Choosing moments to bound the energy of a C₁₂H₁₀ non-Kekulé diradical with two pentagons in the Hubbard model

The molecule is C₁₂H₁₀, with the SMILES [CH2]C(=C)C1=CC2=CC([CH2])=CC2=C1. Its 12 carbons, numbered in that order, have one π orbital each, and the 13 bonds are 1–2–3, 4–5–6–7–8–9, 10–11–12, 2–4, 4–12, 6–11 and 8–10. The Hamiltonian is H = −t Σ hᵢⱼ + U Σ nᵢ↑nᵢ↓, where hᵢⱼ = Σσ (c†ᵢσ cⱼσ + h.c.) hops along a bond. Here t = 1 and U = 2, so energies are in units of t.

E₀ is the lowest energy of this finite lattice model with 12 π electrons. Which of eight families of constraints raise a lower bound on it most cheaply?

Bounds are rounded outwards (lower ones down, upper ones up). Unless stated otherwise, gaps and percentages come from the printed numbers.

The Hückel levels are −2.437, −1.907, −1.353, −1, −0.626, 0 (twice), 0.228, 1.145, 1.841, 2 and 2.109, so 12 free electrons leave an open shell, with two in the two orbitals at 0, at a total of −14.65. With the interaction, the best determinant found, which breaks spin symmetry with |n↑ − n↓| up to 0.71, gives E₀ ≤ −9.228, and a Lanczos vector of spin 0 over 853,776 determinants gives E₀ ≤ −9.869. Their difference, 0.641, serves as the correlation energy.

A ground state makes the matrix ⟨A†B⟩ positive semidefinite for A, B in any list of operators, and has ⟨A†(Σnᵢ − 12)⟩ = 0, so the least ⟨H⟩ under these conditions is a lower bound. The first list has 1, cᵢσ, nᵢ, nᵢ↑nᵢ↓, cᵢ↑cᵢ↓, the spins Sᵢ and their adjoints. Averaging over spin rotations and the four permutations of the atoms that preserve H leaves 257 unknown moments, and the bound is −14.550. No state has the optimal moments found. They make atom 2 empty, single and double with probabilities p₀ = 0.000, p₁ = 1.000 and p₂ = 0.000, for which Cauchy–Schwarz limits √(⟨h₁₂⟩² + ⟨h₂₃⟩² + ⟨h₂₄⟩²) to √(8p₁)(√p₀ + √p₂) = 0.00, yet they have √(1.304² + 1.304² + 0.742²) = 1.99.

At atom 2 the equations of motion are
  [c₂↑, H] = −c₁↑ − c₃↑ − c₄↑ + 2n₂↓c₂↑,
  [n₂↓c₂↑, H] = 2n₂↓c₂↑ − (n₂↓c₁↑ − S⁻₂c₁↓ + c†₁↓c₂↑c₂↓) − (n₂↓c₃↑ − S⁻₂c₃↓ + c†₃↓c₂↑c₂↓) − (n₂↓c₄↑ − S⁻₂c₄↓ + c†₄↓c₂↑c₂↓).
They suggest some of these eight candidates, each taken together with adjoints, spin-rotated images and i ↔ j:
- Hubbard operators: nᵢ↓cᵢ↑ on the 12 atoms
- bond hops: c†ᵢσ cⱼσ′ on the 13 bonds
- spin-dressed electrons: Sᶻᵢcⱼ↑ + S⁻ᵢcⱼ↓ on the 13 bonds
- charge-dressed electrons: nᵢcⱼ↑ on the 13 bonds
- electron triples: cᵢ↑cᵢ↓cⱼ↑ on the 13 bonds
- exchange operators: Sᵢ·Sⱼ on the 13 bonds
- distant pair dressings: c†ₖ↓cᵢ↑cᵢ↓ on the 19 pairs i, k two bonds apart
- two-site density matrices: ρ ⪰ 0 on the 13 bonds

Each round tries every candidate left. The table gives the share of the remaining gap that it closes, and in brackets the moments that it adds. Of those that close at least 2% and a third of the round's largest share, the best per added moment is kept. A row ends when its family is kept. We stop after six rounds. Figures for sets whose bounds aren't printed use unrounded values.

candidate | round 1 | round 2 | round 3 | round 4 | round 5 | round 6
Hubbard operators | 82% (101) | 74% (78)
bond hops | 66% (340) | 53% (325) | 4% (325) | 8% (295)
spin-dressed electrons | 0% (279) | 41% (256) | 56% (375)
charge-dressed electrons | 51% (279) | 32% (256) | 14% (375) | 7% (587) | 7% (557)
electron triples | 0% (191) | 7% (175) | 0% (175) | 0% (164) | 1% (153) | 0% (153)
exchange operators | 0% (163) | 0% (163) | 0% (163) | 0% (163) | 0.1% (217) | <0.1% (198)
distant pair dressings | 1% (446) | 6% (446) | 6% (592) | 3% (907) | 5% (895) | 9% (1215)
two-site density matrices | 29% (23)

round | added | moments | largest block | seconds for the kept set | E₀ ≥ | gap/correlation energy
1 | two-site density matrices | 280 | 16 | 0.5 | −13.179 | 516%
2 | Hubbard operators | 358 | 16 | 0.5 | −10.732 | 135%
3 | spin-dressed electrons | 733 | 31 | 1.5 | −10.253 | 60%
4 | bond hops | 1028 | 31 | 3.6 | −10.221 | 55%
5 | charge-dressed electrons | 1585 | 46 | 8.9 | −10.195 | 51%
6 | distant pair dressings | 2800 | 65 | 29 | −10.167 | 46%

The spin-dressed electrons work together with the two-site density matrices: they raise the bound by under 0.001 in round 1, but by 1.370 in round 2. Once the Hubbard operators are in, the gain from bond hops falls from 1.756 to 0.036. Leaving one family out of the final set multiplies its gap by 1.00 (two-site density matrices), 1.96 (Hubbard operators), 2.1 (spin-dressed electrons), 1.08 (bond hops), 1.13 (charge-dressed electrons) and 1.09 (distant pair dressings).

Here are some uncertified moments of the optima found, beside the symmetry-averaged trial state's. Spin correlations are left out where the energy needn't fix them yet.

moment | round 1 | round 2 | round 6 | trial state
⟨n₁⟩ | 1.000 | 0.996 | 1.000 | 1.000
⟨n₂⟩ | 1.000 | 0.986 | 0.997 | 0.997
⟨n₄⟩ | 1.002 | 1.017 | 1.012 | 1.014
⟨n₅⟩ | 0.999 | 0.994 | 1.001 | 1.033
⟨n₆⟩ | 1.005 | 1.028 | 1.029 | 1.021
⟨n₁↑n₁↓⟩ | 0.053 | 0.072 | 0.096 | 0.104
⟨n₂↑n₂↓⟩ | 0.053 | 0.168 | 0.179 | 0.184
⟨n₄↑n₄↓⟩ | 0.053 | 0.161 | 0.181 | 0.195
⟨n₅↑n₅↓⟩ | 0.051 | 0.117 | 0.145 | 0.177
⟨n₆↑n₆↓⟩ | 0.056 | 0.171 | 0.193 | 0.198
⟨h₁₂⟩ | 1.228 | 1.220 | 1.175 | 1.196
⟨h₂₄⟩ | 0.945 | 0.765 | 0.809 | 0.752
⟨h₄₅⟩ | 1.111 | 1.099 | 1.089 | 1.111
⟨h₅₆⟩ | 1.135 | 1.045 | 1.043 | 1.023
⟨h₆₇⟩ | 1.204 | 1.144 | 1.177 | 1.285
⟨S₁·S₂⟩ | – | – | −0.264 | −0.260
⟨S₂·S₄⟩ | – | – | −0.123 | −0.088
⟨S₄·S₅⟩ | – | – | −0.221 | −0.204
⟨S₅·S₆⟩ | – | – | −0.201 | −0.169

The mean occupations per one-electron orbital, each rounded on its own, are:

level | round 1 | round 2 | round 6 | trial state
−2.437 | 1.996 | 1.978 | 1.965 | 1.964
−1.907 | 1.997 | 1.965 | 1.954 | 1.953
−1.353 | 1.993 | 1.932 | 1.931 | 1.917
−1.000 | 1.998 | 1.872 | 1.908 | 1.927
−0.626 | 1.939 | 1.737 | 1.802 | 1.805
0.000 | 0.864 | 0.904 | 0.891 | 1.000
0.228 | 0.322 | 0.548 | 0.446 | 0.203
1.145 | 0.012 | 0.076 | 0.087 | 0.095
1.841 | 0.007 | 0.033 | 0.042 | 0.048
2.000 | 0.003 | 0.027 | 0.042 | 0.047
2.109 | 0.006 | 0.025 | 0.041 | 0.041

With the multipliers checked in interval arithmetic, the families kept give −10.167 ≤ E₀ ≤ −9.869. For other values of U, here is the bracket with the first list and Hubbard operators, and the share of it that one more family closes.

U | 1 | 4 | 8 | 16
E₀ ≤ | −12.029 | −6.819 | −3.914 | −2.038
E₀ ≥ | −12.440 | −8.267 | −5.434 | −3.075
bond hops | 1% | 3% | 3% | 2%
spin-dressed electrons | 58% | 55% | 59% | 65%
charge-dressed electrons | 10% | 16% | 18% | 16%
electron triples | 0% | 0% | 0% | 0%
exchange operators | 0% | 0% | 0% | 0%
distant pair dressings | 12% | 2% | 1% | 0.1%
two-site density matrices | 0% | 0% | 0% | 0%